Which solvable potential comes closest to a Molière-type screened nucleus?

In the continuum in three dimensions, H = −½∇² + V(r) in atomic units, with V(r) = −12(0.35e^(−r) + 0.55e^(−4r) + 0.1e^(−20r))/r. With n radial nodes, bound the levels (n = 0, ℓ = 0), (n = 0, ℓ = 1) and (n = 1, ℓ = 0) by pointwise comparison with solvable potentials. Errors, in brackets, are relative to the binding energy.

Bounds are rounded outwards (lower ones down, upper ones up). Errors and the gap come from the printed numbers.

Let U be V plus the centrifugal term. If U − W ≥ c everywhere, min–max puts each level above c plus W's level, and U − W ≤ c puts it below. Each c is proved in interval arithmetic, for rounded parameters. Only some of the forms tried are listed. On each side the last is the best, leaving aside any that barely improves on a simpler one. Errors are measured from the middle of the node count's interval.

For n = 0, ℓ = 0, U = −12(0.35e^(−r) + 0.55e^(−4r) + 0.1e^(−20r))/r, and a validated node count gives −37.436 < E < −37.435.
- The Kratzer form, W = ½[s(s − 1)/r² − b/r], has the level ½[−b²/(2n + 2s)²]. With s = 0.88 and b = 17.8: W = −0.0528/r² − 8.9/r and U − W ≥ 0, tightest at r ≈ 0.037 and ∞. Adding ½[−(17.8/1.76)²] ≈ −51.14 gives E ≥ −51.2 (37%).
- The Eckart form, W = ½[s(s − 1)α²/sinh²(αr) − bα coth(αr)], has the level ½[−b²/(2n + 2s)² − α²(n + s)²] if b > 2α(n + s)². With α = 4.1, s = 0.99 and b = 23: W = −0.0832095/sinh²(4.1r) − 47.15 coth(4.1r) and U − W ≥ 37.641, tightest at r ≈ 0.025 and 0.16. Adding ½[−(23/1.98)² − 4.059²] ≈ −75.705 gives E ≥ −38.07 (1.7%).
- Coulomb, with s = 1 and b = 22: W = −11/r and U − W ≤ 26.21, tightest at r ≈ 0.090. Adding ½[−(22/2)²] ≈ −60.50 gives E ≤ −34.2 (8.6%).
- Eckart, with α = 2.9, s = 1 and b = 22.7: W = −32.915 coth(2.9r) and U − W ≤ 33.02, tightest at r ≈ 0.080 and ∞. Adding ½[−(22.7/2)² − 2.9²] ≈ −68.616 gives E ≤ −35.5 (5.2%).
- From above, the search found no gain from moving s away from 1 in the Coulomb form.
The gap is 6.9%. This is how far the two best curves lie from U:
r | 0.025 | 0.06 | 0.12 | 0.22 | 0.36
probability inside r | 2% | 15% | 49% | 85% | 98%
Eckart, below | 0.02 | 0.75 | 0.14 | 0.34 | 2.24
Eckart, above | 10.07 | 0.42 | 0.63 | 2.44 | 3.28

For n = 0, ℓ = 1, U = −12(0.35e^(−r) + 0.55e^(−4r) + 0.1e^(−20r))/r + 1/r², and a validated node count gives −0.3462 < E < −0.3461.
- Eckart, with α = 1.7, s = 1.72 and b = 12.6: W = 1.789488/sinh²(1.7r) − 10.71 coth(1.7r) and U − W ≥ 10.5276, tightest at r ≈ 0.25 and 0.98. Adding ½[−(12.6/3.44)² − 2.924²] ≈ −10.9829 gives E ≥ −0.456 (32%).
- Eckart, with α = 1.8, s = 2 and b = 16.8: W = 3.24/sinh²(1.8r) − 15.12 coth(1.8r) and U − W ≤ 15.1655, tightest at r ≈ 0.47 and 3.5. Adding ½[−(16.8/4)² − 3.6²] ≈ −15.3000 gives E ≤ −0.134 (61%).

For n = 1, ℓ = 0, U = −12(0.35e^(−r) + 0.55e^(−4r) + 0.1e^(−20r))/r, and a validated node count gives −1.464 < E < −1.463.
- Eckart, with α = 2.1, s = 0.94 and b = 20.6: W = −0.124362/sinh²(2.1r) − 21.63 coth(2.1r) and U − W ≥ 20.505, tightest at r ≈ 0.77. Adding ½[−(20.6/3.88)² − 4.074²] ≈ −22.393 gives E ≥ −1.89 (29%).
- Eckart, with α = 1.6, s = 1 and b = 16.8: W = −13.44 coth(1.6r) and U − W ≤ 13.44, tightest at r ≈ 0.41 and ∞. Adding ½[−(16.8/4)² − 3.2²] ≈ −13.940 gives E ≤ −0.50 (66%).

By these comparisons, the step from (n = 1, ℓ = 0) up to (n = 0, ℓ = 1) is between 0.04 and 1.8, which proves their order.